Building a superpotential for a Martin-type power law for charmonium, one function at a time

In the continuum in three dimensions, H = −0.625∇² + V(r), in GeV and GeV⁻¹, for two quarks of mass 1.6, with V(r) = 7r^(1/10) − 8. Bound the lowest level E with ℓ = 2 and with ℓ = 4 by factorizing H. Errors are relative to the kinetic energy.

Bounds are rounded outwards (lower ones down, upper ones up). Errors come from the printed numbers, unless stated otherwise.

For ℓ = 2 and any φ(r), let A = d/dr − 3/r + φ. On reduced radial functions H = 0.625A†A + L, where L = V + 0.625(φ′ + 6φ/r − φ²), so E ≥ inf L (Barta), as A†A ≥ 0. If the solution of Au = 0 has a finite norm and energy, it gives the upper bound ⟨L⟩. Maximizing inf L is a convex problem. Of 28 candidate terms, each step adds the one that does best and can be rounded and proved in interval arithmetic, with near ties going to the shorter formula. A few of the others, picked by rank, are compared with it, using unrounded and uncertified optima. The tables give each step's bounds, L at a few radii, and the time to round and prove the lower bound. Errors are measured from the middle of the node count's interval.

1. Alone, r^(1/20) leaves an error of 13%. Using a constant instead would make it 1.1 times as large, and using 1/(10 + r) instead would make it 1.8 times as large. With φ = 0.75r^(1/20), L = 2.8359375/r^(19/20) − 8 + 6.6484375r^(1/10) ≥ 0.395, tightest at r ≈ 3.8. Here u = r³ exp(−5r^(21/20)/7).
2. Adding r e^(−0.1r) removes 94% of the error. That gain would be 99.9% as large with r/(100 + r²), 51% with 1/(5 + r) and under 1% with 1/r. With φ = 0.21r^(1/20) + 0.2093r e^(−0.1r), L = 0.7940625/r^(19/20) − 8 + 6.9724375r^(1/10) + 0.9156875e^(−0.1r) − 0.01308125r e^(−0.1r) − 0.05494125r^(21/20) e^(−0.1r) − 0.02737905625r²e^(−0.2r) ≥ 0.4452, tightest at r ≈ 2.2 and 4.7. Here u = r³ exp(−0.2r^(21/20) + 20.93e^(−0.1r) + 2.093r e^(−0.1r)).
3. Adding r e^(−0.01r²) removes 47% of the error. That gain would be 79% as large with e^(−0.1r), 52% with 1/(10 + r) and under 1% with 1/√r. With φ = 0.15r^(1/20) + 0.377r e^(−0.1r) − 0.112r e^(−0.01r²), φ′ = 0.0075/r^(19/20) + 0.0377(10 − r)e^(−0.1r) + 0.00224(r² − 50)e^(−0.01r²) and L ≥ 0.4466, tightest at r ≈ 4.5.
4. Adding r/√(25 + r²) removes 95% of the error. That gain would be 87% as large with r e^(−0.25r²). With φ = 0.1222r^(1/20) + 0.617r e^(−0.1r) − 0.1236r e^(−0.01r²) − 0.91952r/√(25 + r²), φ′ = 0.00611/r^(19/20) + 0.0617(10 − r)e^(−0.1r) + 0.002472(r² − 50)e^(−0.01r²) − 22.988/(25 + r²)^(3/2) and L ≥ 0.448098, tightest at r ≈ 2.1, 3.9 and 6.5.
5. Adding r e^(−r²) removes 43% of the error. That gain would be 23% as large with 1/(5 + r). With φ = 0.122r^(1/20) + 0.614r e^(−0.1r) − 0.1235r e^(−0.01r²) − 0.90697r/√(25 + r²) − 0.0076r e^(−r²), φ′ = 0.0061/r^(19/20) + 0.0614(10 − r)e^(−0.1r) + 0.00247(r² − 50)e^(−0.01r²) − 22.67425/(25 + r²)^(3/2) + 0.0076(2r² − 1)e^(−r²) and L ≥ 0.448129, tightest at r ≈ 1.6, 2.5, 4.0 and 6.5.

A validated node count gives 0.44817019 < E < 0.44817020, with a kinetic energy near 0.402.
step | lower | error | upper | error | L(1) | L(2.9) | L(4.1) | L(5.6) | L(8) | time
1 | 0.395 | 13% | 0.4574 | 2.3% | 1.484 | 0.427 | 0.398 | 0.450 | 0.579 | 10 ms
2 | 0.4452 | 0.74% | 0.44836 | 0.047% | 0.5111 | 0.4467 | 0.4458 | 0.4474 | 0.4857 | 40 ms
3 | 0.4466 | 0.39% | 0.4481744 | 0.0010% | 0.4642 | 0.4491 | 0.4468 | 0.4484 | 0.4540 | 50 ms
4 | 0.448098 | 0.018% | not found | – | 0.4620 | 0.448129 | 0.448099 | 0.448120 | 0.448637 | 0.2 s
5 | 0.448129 | 0.010% | not found | – | 0.45343 | 0.448138 | 0.448130 | 0.448148 | 0.448642 | 0.2 s

Refitting without one term multiplies the final unrounded error by 1800 (r^(1/20)), 94 (r e^(−0.1r)), 59 (r e^(−0.01r²)), 38 (r/√(25 + r²)) and 1.8 (r e^(−r²)). At step 4 the dual optimum (uncertified), the lowest-energy distribution that these terms can't rule out, puts probabilities 0.152, 0.644 and 0.204 at r ≈ 2.13, 3.98 and 6.54. Its ⟨r⟩ ≈ 4.22 and ⟨V⟩ ≈ 0.0463 compare with the true 4.22 and 0.0459.

For ℓ = 4, L = V + 0.625(φ′ + 10φ/r − φ²).

1. Alone, r^(1/20) leaves an error of 8.0%. Using a constant instead would make it 1.1 times as large, and using 1/(20 + r) instead would make it 1.7 times as large. With φ = 0.75r^(1/20), L = 4.7109375/r^(19/20) − 8 + 6.6484375r^(1/10) ≥ 0.811, tightest at r ≈ 6.1. Here u = r⁵ exp(−5r^(21/20)/7).
2. Adding r e^(−0.05r) removes 98% of the error. That gain would be 99.7% as large with r/√(100 + r²). With φ = 0.27r^(1/20) + 0.11202r e^(−0.05r), L = 1.6959375/r^(19/20) − 8 + 6.9544375r^(1/10) + 0.7701375e^(−0.05r) − 0.003500625r e^(−0.05r) − 0.03780675r^(21/20) e^(−0.05r) − 0.00784280025r²e^(−0.1r) ≥ 0.84405, tightest at r ≈ 4.8 and 8.4. Here u = r⁵ exp(−9r^(21/20)/35 + 44.808e^(−0.05r) + 2.2404r e^(−0.05r)).
3. Adding r e^(−0.04r²) removes 75% of the error. That gain would be 42% as large with r/√(4 + r²). With φ = 0.204r^(1/20) + 0.1242r e^(−0.05r) + 0.01213r e^(−0.04r²), φ′ = 0.0102/r^(19/20) + 0.00621(20 − r)e^(−0.05r) + 0.0004852(25 − 2r²)e^(−0.04r²) and L ≥ 0.84459, tightest at r ≈ 4.0 and 7.1.

A validated node count gives 0.84476564 < E < 0.84476565, with a kinetic energy near 0.421.
step | lower | error | upper | error | L(3) | L(4.9) | L(6.4) | L(8.3) | L(10) | time
1 | 0.811 | 8.0% | 0.8508 | 1.4% | 1.079 | 0.835 | 0.812 | 0.846 | 0.898 | 10 ms
2 | 0.84405 | 0.17% | 0.8447741 | 0.0020% | 0.8576 | 0.84407 | 0.84453 | 0.84406 | 0.84548 | 40 ms
3 | 0.84459 | 0.042% | 0.8447672 | 0.00037% | 0.84627 | 0.84470 | 0.84461 | 0.84464 | 0.84535 | 80 ms

At step 3 the dual optimum (uncertified), the lowest-energy distribution that these terms can't rule out, puts probabilities 0.22 and 0.78 at r ≈ 3.94 and 7.25. Its ⟨r⟩ ≈ 6.52 and ⟨V⟩ ≈ 0.423 compare with the true 6.56 and 0.424.

These factorizations alone put the excitation energy between 0.39641 and 0.39664.